Bounds on the magnetization curve of the mixed-spin (1/2, 1) Heisenberg antiferromagnet on a modulated ruby lattice, J = (1, 1/4, 1/3, 2/3)

Spins 1/2 (A sites) and 1 (B sites) sit on an infinite ruby lattice with a periodic pattern of couplings. Its 2D cell has six sites (A1 to A3, B1 to B3), and B2(0,−1) is B2 shifted by (0,−1) cells. Each cell's twelve bonds form four symmetry classes:
class 1, J₁ = 1: A1–A2, A1–A3, A2–A3 (making triangles)
class 2, J₂ = 1/4: A1–B1, A2–B2(0,−1), A3–B3(−1,0) (making dimers)
class 3, J₃ = 1/3: B1–B2, B1–B3, B2–B3 (making triangles)
class 4, J₄ = 2/3: A1–B3(0,−1), A2–B1(−1,0), A3–B2 (making dimers)
H = Σ J Sᵢ·Sⱼ − h Σ Sᶻᵢ counts each bond once, with ħ = 1. Bound the ground-state energy per site e at every h ≥ 0, and the field h* at which all spins become polarized.

Decimal bounds and ranges are rounded outwards (lower ends down, upper ends up). Gaps come from the rounded bounds.

Let c₁, c₂, c₃, c₄ be the mean of ⟨S·S⟩ over each class, and m that of ⟨Sᶻ⟩, which by site letter is m = (1/2)m(A) + (1/2)m(B). Then e = (1/2)c₁ + (1/8)c₂ + (1/6)c₃ + (1/3)c₄ − hm. A piece with total spin T has Tᶻ ≤ T, so any rising line under its levels, plotted against T, is an operator inequality in Tᶻ. Averaged over the piece's symmetry copies, it holds for these means in any state. S₁, S₂, … are a piece's spins as listed, and a sum of spins shares its letter with its quantum number.

The bond A1–A2 has levels −3/4, 1/4 at T = 0, 1, so c₁ ≥ max[−3/4, 2m(A) − 3/4].
The bond A1–B1 has levels −1, 1/2 at T = 1/2, 3/2, so c₂ ≥ max[−1, (3/2)m(A) + (3/2)m(B) − 7/4].
The bond B1–B2 has levels −2, −1, 1 at T = 0, 1, 2, so c₃ ≥ max[−2, 2m(B) − 2, 4m(B) − 3].
The bond A1–B3(0,−1) likewise gives c₄ ≥ max[−1, (3/2)m(A) + (3/2)m(B) − 7/4].
(a) On the triangle {A1, A2, A3}, T = S₁+S₂+S₃ gives S₁·S₂ + S₁·S₃ + S₂·S₃ = (1/2)T(T+1) − 9/8. Its lowest level for each T is −3/4, 3/4 at T = 1/2, 3/2, and Tᶻ averages to 3m(A). So
  3c₁ ≥ max[−3/4, (9/2)m(A) − 3/2].
(b) On the triangle {B1, B2, B3}, T = S₁+S₂+S₃ gives S₁·S₂ + S₁·S₃ + S₂·S₃ = (1/2)T(T+1) − 3. Its lowest level for each T is −3, −2, 0, 3 at T = 0, 1, 2, 3, and Tᶻ averages to 3m(B). So
  3c₃ ≥ max[−3, 3m(B) − 3, 6m(B) − 4, 9m(B) − 6].
(c) On the two-arm star {A1, B1, B3(0,−1)}, K = S₂+S₃ and T = S₁+K give S₁·K = (1/2)T(T+1) − (1/2)K(K+1) − 3/8. Its lowest level for each T is −1, −3/2, 1 at T = 1/2, 3/2, 5/2, and Tᶻ averages to m(A) + 2m(B). So
  c₂ + c₄ ≥ max[−3/2, (5/2)m(A) + 5m(B) − 21/4].
(d) On the 5-site piece {A1, B1, B3(0,−1), A2, A3}, K = S₄+S₅, L = S₂+S₃+K and T = S₁+L give 2S₁·L + S₄·S₅ = T(T+1) − L(L+1) + (1/2)K(K+1) − 3/2. Its lowest level for each T is −11/4, −15/4, −15/4, 13/4 at T = 1/2, 3/2, 5/2, 7/2, and Tᶻ averages to 3m(A) + 2m(B). So
  5c₁ + 2c₂ + 2c₄ ≥ max[−15/4, 21m(A) + 14m(B) − 85/4].

Minimizing e under these, with c₁ ≤ 1/4, c₂ ≤ 1/2, c₃ ≤ 1, c₄ ≤ 1/2, |m(A)| ≤ 1/2 and |m(B)| ≤ 1, gives a broken line:
h | optimal c₁, c₂, c₃, c₄ | optimal m(A), m(B) | e ≥
0 to 1/3 | −1/4, −1/4, −1, −1 | 1/6, 0 | −21/32 − (1/12)h
1/3 to 19/16 | −1/4, −1/4, −2/3, −1 | 1/6, 1/3 | −173/288 − (1/4)h
19/16 to 31/24 | −3/20, −3/5, −2/3, −9/10 | 7/30, 1/3 | −101/180 − (17/60)h
31/24 to 11/8 | −3/20, −3/4, −7/15, −3/4 | 7/30, 13/30 | −143/288 − (1/3)h
11/8 to 49/24 | −1/4, −5/8, −1/6, −5/8 | 1/6, 7/12 | −253/576 − (3/8)h
49/24 to 19/8 | −1/4, −1/2, 0, −1/2 | 1/6, 2/3 | −17/48 − (5/12)h
19/8 to 111/40 | −1/4, −1/8, 3/4, −1/8 | 1/6, 11/12 | −11/192 − (13/24)h
above 111/40 | 1/4, 1/2, 1, 1/2 | 1/2, 1 | 25/48 − (3/4)h
As e is concave in h, and its slope is at least −3/4, only the corners need proof, each by a positive combination of the inequalities. For example:
  h = 0: e = (5/24)c₄ + (3/16)c₁ + (1/6)c₃ + (1/16)(5c₁ + 2c₂ + 2c₄) ≥ −5/24 − 3/64 − 1/6 − 15/64 = −21/32
  h = 11/8: e = (1/144)(2c₂ − 3m(A) − 3m(B)) + (1/9)(2c₄ − 3m(A) − 3m(B)) + (1/9)(2c₁ − 3m(A)) + (1/6)(c₃ − 2m(B)) + (1/18)(5c₁ + 2c₂ + 2c₄) ≥ −7/288 − 7/18 − 1/9 − 2/9 − 5/24 = −275/288
  h = 111/40: e = (1/80)(2c₂ − 3m(A) − 3m(B)) + (7/60)(2c₄ − 3m(A) − 3m(B)) + (1/4)(2c₁ − 3m(A)) + (1/6)(c₃ − 3m(B)) + (1/20)(2c₂ + 2c₄ − 5m(A) − 10m(B)) ≥ −7/160 − 49/120 − 1/4 − 1/3 − 21/40 = −749/480

Trial states give upper bounds. In the cone state the spins have azimuth 0° at A1, 120° at A2, 240° at A3, 180° at B1, 60° at B2, 300° at B3, advancing by 240° and 120° per cell along the axes, and one polar angle θ. So e ≤ −(3/8) sin²θ + (25/48) cos²θ − (3/4)h cos θ, which is least at cos θ = (18/43)h, up to 1.
State 1 has each class-1 triangle at its lowest level with T = Tᶻ = 1/2, shared equally by its sites, and the other spins up: c₁ = −1/4, c₂ = 1/6, c₃ = 1, c₄ = 1/6 and m = 7/12, so e ≤ 17/144 − (7/12)h.
State 2 has all spins up: c₁ = 1/4, c₂ = 1/2, c₃ = 1, c₄ = 1/2 and m = 3/4, so e ≤ 25/48 − (3/4)h.

The pieces are added one at a time below. Gaps are relative to 0.375, the size of the trial energy at h = 0. The last column is what the inequalities allow once e is at most the trial energy, before that is rounded.
h | e ≥ from bonds | with (a) | with (b) | with (c) | with (d) | e ≤ | gap | m over its saturated value
0 | −1.167 | −0.917 | −0.750 | −0.688 | −0.657 | −0.375 (cone) | 75% | ≤ 0.55
0.5 | −1.167 | −0.959 | −0.820 | −0.757 | −0.726 | −0.414 (cone) | 83% | ≤ 0.67
1 | −1.250 | −1.056 | −0.945 | −0.882 | −0.851 | −0.531 (cone) | 85% | ≤ 0.78
1.5 | −1.375 | −1.181 | −1.070 | −1.025 | −1.002 | −0.756 (state 1) | 66% | 0.08 to 0.85
2 | −1.500 | −1.306 | −1.195 | −1.191 | −1.190 | −1.048 (state 1) | 38% | 0.29 to 0.89
2.5 | −1.625 | −1.469 | −1.417 | −1.412 | −1.412 | −1.354 (state 2) | 15% | 0.47 to 1.00

Above h = 111/40 the lower bound equals the polarized state's energy, so h* ≤ 111/40. The cone is lower than that state up to h = 43/18. Small tilts εu, with u = 7, −3, −5, −1, 2, −2 on A1, A2, A3, B1, B2, B3 and reversed with each step along the first axis, do better. As Σ(uᵢ − uⱼ)² is 248, 138, 26 and 146 by class, they change a cell's energy by ε²/2 times hΣSᵢuᵢ² − ΣJSᵢSⱼ(uᵢ − uⱼ)² = (101/2)h − 1639/12, which is negative for h < 1639/606. So 2.704 ≤ h* ≤ 2.775.